An electron in a disc with a magnetic field: hypervirial bounds

In effective atomic units, H = ½(−i∇ + A)² acts in the 2D continuum region r < 10, with ψ = 0 at r = 10. The vector potential A_φ = 0.025r describes a uniform field B = 0.05. States go as e^(imφ). Use moments of the density to locate E, the lowest level with m = −3, and its force on the wall at r = R = 10, meaning −∂E/∂R at fixed potential. Levels are counted within that sector.

Bounds, including intermediate ones, are rounded outwards (lower ones down, upper ones up), and the e at which the search starts is rounded down. Gaps come from the printed numbers.

Here ½(m/r + A_φ)² = 4.5/r² − 0.075 + 0.0003125r². With r = 10x and e = 200E, u = √r × (radial function) obeys −u″ + Qu = eu, where Q = (35/4)/x² − 15 + (25/4)x². Let ∫u² dx = 1 and w = u′(1)². For g(0) = 0, the commutator with g∂ + ∂g gives ⟨Dg⟩ = g(1)w, where Dg = ½g‴ + 2(e − Q)g′ − Q′g. So
  g = x: w = 2e + 30 − 25⟨x²⟩
  g = x²: w = 4e⟨x⟩ − (35/2)⟨1/x⟩ + 60⟨x⟩ − (75/2)⟨x³⟩
  g = x³: w = 6e⟨x²⟩ − 32 + 90⟨x²⟩ − 50⟨x⁴⟩
  g = x⁴: w = 8e⟨x³⟩ − (81/2)⟨x⟩ + 120⟨x³⟩ − (125/2)⟨x⁵⟩
  g = x⁵: w = 10e⟨x⁴⟩ − 40⟨x²⟩ + 150⟨x⁴⟩ − 75⟨x⁶⟩
  g = x⁶: w = 12e⟨x⁵⟩ − (55/2)⟨x³⟩ + 180⟨x⁵⟩ − (175/2)⟨x⁷⟩
  g = x⁷: w = 14e⟨x⁶⟩ + 210⟨x⁶⟩ − 100⟨x⁸⟩
  g = x⁸: w = 16e⟨x⁷⟩ + (91/2)⟨x⁵⟩ + 240⟨x⁷⟩ − (225/2)⟨x⁹⟩
If Dg > 0 inside and g(1) ≤ 0, the two sides have opposite signs, so no level has that e. Dg is linear in e, so checking two energies excludes all between. The windows below are placed knowing the levels, from local-energy bounds.

Since −0.075 + 0.0003125r² ≥ −0.075, and the lowest level without it is at least 0.2035, E ≥ 0.1285. The search therefore starts at e = 25.

g = 2x − 95x³ + 521x⁴ − 1238x⁵ + 1482x⁶ − 875x⁷ + 203x⁸ has g(1) = 0 and
  x·Dg = e(4x − 570x³ + 4168x⁴ − 12380x⁵ + 17784x⁶ − 12250x⁷ + 3248x⁸) + 3100x − (42201/2)x² + 40920x³ + 21765x⁴ − 180950x⁵ + 243434x⁶ − 90900x⁷ − 80955x⁸ + 87500x⁹ − (45675/2)x¹⁰.
At e = 25 that is 3200x − (42201/2)x² + 26670x³ + 125965x⁴ − 490450x⁵ + 688034x⁶ − 397150x⁷ + 245x⁸ + 87500x⁹ − (45675/2)x¹⁰, which stays above 1.2x on 0 < x < 1, coming closest near x = 0.43.
At e = 26 that is 3204x − (42201/2)x² + 26100x³ + 130133x⁴ − 502830x⁵ + 705818x⁶ − 409400x⁷ + 3493x⁸ + 87500x⁹ − (45675/2)x¹⁰, which stays above 0.26x on 0 < x < 1, coming closest near x = 0.68.
This excludes 25 ≤ e ≤ 26.

g = 3x − 43x² + 262x³ − 857x⁴ + 1583x⁵ − 1641x⁶ + 888x⁷ − 195x⁸ has g(1) = 0 and
  x·Dg = e(6x − 172x² + 1572x³ − 6856x⁴ + 15830x⁵ − 19692x⁶ + 12432x⁷ − 3120x⁸) + 1505/2 − 8294x + (64257/2)x² − 39815x³ − 56100x⁴ + 224350x⁵ − 250690x⁶ + 67755x⁷ + (193575/2)x⁸ − 88800x⁹ + (43875/2)x¹⁰.
At e = 42 that is 1505/2 − 8042x + (49809/2)x² + 26209x³ − 344052x⁴ + 889210x⁵ − 1077754x⁶ + 589899x⁷ − (68505/2)x⁸ − 88800x⁹ + (43875/2)x¹⁰, which stays above 0.8 on 0 < x < 1, coming closest near x = 0.53.
At e = 53 that is 1505/2 − 7976x + (46025/2)x² + 43501x³ − 419468x⁴ + 1063340x⁵ − 1294366x⁶ + 726651x⁷ − (137145/2)x⁸ − 88800x⁹ + (43875/2)x¹⁰, which stays above 0.12 on 0 < x < 1, coming closest near x = 0.47.
This excludes 42 ≤ e ≤ 53.

Local-energy bounds show that the lowest level is the only one between e = 26 and 42, with the next Δ ≈ 54.1 higher. For each degree of g, linear programs extend chains of excluded windows inwards from those two values until the steps become small, each aimed part of the way to the known level and checked exactly. On what is left, any g with g(1) = 1 puts w between the extremes of Dg.
degree | new windows | e ≥ | e ≤ | gap/Δ | w ≥ | w ≤ | seconds
4 | 0 | 26 | 42 | 0.30 | 70 | 104 | 0.06
6 | 0 | 26 | 42 | 0.30 | 70 | 104 | 0.08
8 | 8 | 26.7 | 30.4 | 0.068 | 72.0 | 79.3 | 0.3
10 | 13 | 28.42 | 28.91 | 0.0091 | 75.40 | 76.40 | 0.4
12 | 13 | 28.557 | 28.604 | 8.7e-4 | 75.670 | 75.764 | 0.6
14 | 15 | 28.5869 | 28.5901 | 5.9e-5 | 75.7306 | 75.7371 | 0.8
The best of these give 0.142934 ≤ E ≤ 0.142951, and the force w/(2R³) = w/2000 lies between 0.0378653 and 0.0378686.

The eigenfunction has e ≈ 28.59, ⟨x⟩ ≈ 0.6633 and ⟨x²⟩ ≈ 0.4577 (uncertified), so the first relation reads w ≈ 57.18 + 30.00 − 11.44 ≈ 75.7.